27 + 7 unequal charges on the sphere S⁴ with the logarithmic repulsion −ln r

34 classical particles lie on the unit sphere in ℝ⁵: 27 of kind A with charge q = 1 and 7 of kind B with charge q = 2. A pair at chord distance r has the energy qq′ times −ln r. Enclose the lowest total energy E₀.

Bounds are rounded outwards (lower ones down, upper ones up). Unless stated otherwise, gaps come from the printed bounds.

With t = x·y = 1 − r²/2, two unit charges have f(t) = −½ ln(2 − 2t). The zonal polynomials of S⁴ are P₁ = t, P₂ = (5t² − 1)/4, P₃ = (7t³ − 3t)/4, P₄ = (21t⁴ − 14t² + 1)/8, … By the addition theorem, Σ_ij z_i z_j P_k(t_ij) ≥ 0 for any weights z.

First take z = q. Then any h = Σ c_k P_k ≤ f with c₁, c₂, … ≥ 0 gives E₀ ≥ [1681c₀ − 55h(1)]/2, as Σq = 41 and Σq² = 55. That is the Delsarte–Yudin problem for M = 1681/55 ≈ 30.564 equal particles. If their low multipoles vanished, a particle's partners would have Σ t^j = M⟨t^j⟩ − 1, with the uniform average ⟨t^j⟩, that is −1, 5.1127, −1, 1.6197, −1, 0.4554, … The best h of degree m touches f at the nodes t of their Gauss or Radau rule, with weights w, and proves 27.5 Σ w f. The table uses the unrounded t and w.
m | t (w) | f(t) | lower bound
1 | −0.034 (29.56) | −0.3632 | −295.3
2 | −1 (4.6), 0.144 (24.97) | −0.6931, −0.2688 | −272.2
3 | −0.499 (13.1), 0.336 (16.47) | −0.5488, −0.1420 | −261.97
4 | −1 (1.04), −0.374 (14.36), 0.382 (14.16) | −0.6931, −0.5055, −0.1060 | −260.701
5 | −0.965 (1.22), −0.365 (14.28), 0.384 (14.06) | −0.6844, −0.5022, −0.1045 | −260.671

A single h touches f at the same t for all pairs, whatever their charges. Instead give pairs of the kinds a and b their own h_ab = c_ab + Σ G_k[a, b] P_k ≤ f. If the matrices G_k are positive semidefinite, each multipole term T_k = ½ Σ_ij q_i q_j G_k[a_i, a_j] P_k(t_ij) is nonnegative, and E is a constant plus Σ_pairs qq′(f − h_ab) + Σ T_k. A certificate of degree 4, checked in interval arithmetic, is
h_AA = −0.285933 + 0.59076 P₁ + 0.27164 P₂ + 0.13059 P₃ + 0.04248 P₄
h_AB = −0.288096 + 0.57925 P₁ + 0.25241 P₂ + 0.10665 P₃ + 0.02791 P₄
h_BB = −0.290958 + 0.56797 P₁ + 0.23455 P₂ + 0.08711 P₃ + 0.01834 P₄
The G_k pass an exact positivity test, with determinants 3.4×10⁻⁶, 2.4×10⁻⁶, 1.5×10⁻⁶, 1.2×10⁻⁷. The constant is qq′c_ab for each pair, less ½q² Σ_k G_k[a, a] for each particle:
E₀ ≥ 351 × (−0.285933) + 378 × (−0.288096) + 84 × (−0.290958) − 13.5 × 1.03547 − 14 × 0.90797 = −260.393668.

Semidefinite programs give the best certificates. The middle columns are the dual optimum's nearest shell with at least 0.05 partners, as t (partners), and are uncertified.
degree | A around A | A around B | B around B | lower bound | seconds
1 | −0.016 (26) | −0.042 (27) | −0.069 (6) | −295.3 | 0.05
2 | 0.173 (22.27) | 0.129 (21.97) | 0.084 (5.64) | −272.1 | 0.08
4 | 0.458 (11.32) | 0.334 (13.64) | 0.229 (3.97) | −260.391 | 0.1
5 | 0.471 (11.43) | 0.35 (10.2) | 0.239 (5.83) | −260.164 | 0.2
6 | 0.471 (11.08) | 0.351 (11.27) | 0.24 (5.04) | −260.152 | 0.2
10 | 0.471 (11.04) | 0.352 (11.31) | 0.238 (5.02) | −260.151 | 0.4
18 | 0.471 (11.04) | 0.352 (11.31) | 0.238 (5.02) | −260.151 | 0.5

The best of 800 numerical descents has its nearest pairs in these ranges (up to four in a row).
pairs | t (partners) | energy of all such pairs
A around A | 0.66 (0.07), 0.58 to 0.42 (9.78), 0.29 (0.44), 0.13 to −0.5 (13.78) | −100.1851
A around B | 0.43 to 0.27 (10.86), −0.07 (0.86), −0.29 to −0.58 (14.29), −0.96 to −0.99 (1) | −136.8127
B around B | 0.25 to 0.2 (5.14), −0.59 (0.86) | −22.9969
So −260.151 ≤ E₀ ≤ −259.994. Relative to the correlation energy (the 35.22 saved over random positions), the gap is 1.9% with a single h of degree 5, and with matrices 100% at degree 1, 34% at 2, 1.1% at 4, 0.48% at 5, 0.45% at 6, 0.45% at 10 and 0.45% at 18.

From unrounded values, the last gap comes from f − h on AA pairs (34%), f − h on AB pairs (22%), T₅ (15%), T₉ (10%) and other terms, each no larger (19% in all). In the degree-18 certificate, the top eigenvectors of G₁, G₂, …, times the charges, weight a B 1.95, 1.8, 1.52, 1.05, 0.28 times as much as an A, against the charge ratio 2.